Quantum energy of scalar vibrations on a three-dimensional net with coordination 4 at T = 1/2

The infinite net has sites A, B and C in each cell (r₁,r₂,r₃). The bonds are A–B, A–B(−1,0,0), A–C, A–C(0,0,−1), B–C, B–C(0,−1,0) and their translates, where a bare letter means cell 0. Each site has one displacement u, with mass 2 on A and 1 on B, C and a pinning energy (1/2)u². Bonds have energy ½κ(u − u′)², with κ = 1 on every bond. With ħ and Boltzmann's constant 1, bound W, the excess of the quantum over the classical mean energy per mode.

Bounds are rounded outwards (lower ones down, upper ones up), and the gaps between them come from the printed numbers.

W is the mean of g = T(y coth y − 1), y = √x, over the eigenvalues x = ω² of D, the matrix of force constants with each row divided by the mass of its site. As a sum of 2Tx/(x + ν²) over Matsubara frequencies ν, g(x) has derivatives of alternating sign. The absolute entries of D map the site weights (1, 2, 2) to (13/2, 16, 16), at most 8 times as much, so x ≤ 8, and pinning gives x ≥ 1/2.

Site A has four springs to mass 1, so Dᵢᵢ = 5/2 and (D²)ᵢᵢ = (5/2)² + 4×1/2 = 33/4.
Each of the two sites B and C has two springs to mass 2 and two springs to mass 1, so Dᵢᵢ = 5 and (D²)ᵢᵢ = 5² + 2×1/2 + 2×1 = 28.

For k = 0, 1, …, the moments mₖ = ⟨xᵏ⟩ begin 1, 25/6, 257/12, 2941/24, 35633/48, 446965/96, 5739929/192, 74975485/384. The means of (8 − x)xᵏ begin 23/6, 143/12, 1171/24, 11423/48, 123163/96, 1411511/192. Those of (x − 1/2)xᵏ begin 11/3, 58/3, 671/6, 8173/12, 102833/24, 1323241/48, and with both factors 10, 257/6, 2563/12, 27935/24.

A Gauss, Radau or Lobatto rule replaces the spectrum by a few weighted nodes with the same moments up to order K, fixing none, one or both ends of x's range as nodes. The others are the roots of a polynomial that is orthogonal under the weight which vanishes at those ends. The rule integrates a Hermite interpolant of g, whose remainder has one sign, so rules with a node at 1/2 give lower bounds and the others upper bounds.
K = 1: Lobatto gives (23/45) g(1/2) + (22/45) g(8) ≈ 0.041 + 0.452, so W ≥ 0.493.
   Gauss gives g(25/6), so W ≤ 0.556.
K = 2: Radau gives (73/315) g(1/2) + (242/315) g(58/11) ≈ 0.01870 + 0.51597, so W ≥ 0.5346.
   Radau gives (529/675) g(143/46) + (146/675) g(8) ≈ 0.34092 + 0.19989, so W ≤ 0.5409.
K = 3: Lobatto gives 0.1587 g(1/2) + 0.711167 g(257/60) + 0.13014 g(8) ≈ 0.01280 + 0.40417 + 0.12027, so W ≥ 0.53724.
   Gauss, from the roots of 146x² − 1199x + 1869, gives 0.48499 g(2.0914) + 0.51501 g(6.121) ≈ 0.149365 + 0.388686, so W ≤ 0.53806.
K = 4: Radau, from the roots of 1306x² − 12067x + 23793, gives (742/9043) g(1/2) + 0.4915374 g(2.852172) + 0.4264102 g(6.387491) ≈ 0.0066201 + 0.1986251 + 0.3325575, so W ≥ 0.537802.
   Radau, from the roots of 3242x² − 23819x + 32781, gives 0.406303 g(1.83413) + 0.533999 g(5.51287) + 0.059698 g(8) ≈ 0.111258 + 0.371458 + 0.055169, so W ≤ 0.537885.
K = 5: Lobatto, from the roots of 21682x² − 179359x + 305163, gives 0.054522 g(1/2) + 0.4310210 g(2.394559) + 0.4751226 g(5.877695) + 0.03933436 g(8) ≈ 0.0043989 + 0.1496119 + 0.3474809 + 0.0363500, so W ≥ 0.537841.
   Gauss, from the roots of 2968x³ − 37414x² + 137643x − 135933, gives 0.3157136 g(1.58363) + 0.3854998 g(4.30636) + 0.2987866 g(6.7158) ≈ 0.075677 + 0.220049 + 0.242127, so W ≤ 0.537853.

Gaps are relative to the last row's midpoint, W ≈ 0.538.
K | W ≥ | W ≤ | gap/W
6 | 0.53785035 | 0.53785123 | 0.00016%
7 | 0.53785069 | 0.53785082 | 2.4×10⁻⁵%
These rules and 16 exact moments took 0.07 s. The Wigner–Kirkwood series begins 25/36 − 257/1080 + 2941/22680 − 35633/453600 ≈ 0.5076. Over a range of T, K = 7 gives:
T | W ≥ | W ≤
2 | 0.170014 | 0.170015
1 | 0.320999 | 0.321000
1/2 | 0.537850 | 0.537851
1/4 | 0.738533 | 0.738556
1/8 | 0.86051 | 0.86066

Taking diagonal elements on B alone, with moments 1, 5, 28, 333/2, 4113/4, 52171/8, …, bounds its kinetic energy per coordinate: 0.565919098 ≤ ⟨p²/2m⟩ ≤ 0.565919148, where classically it is 1/4.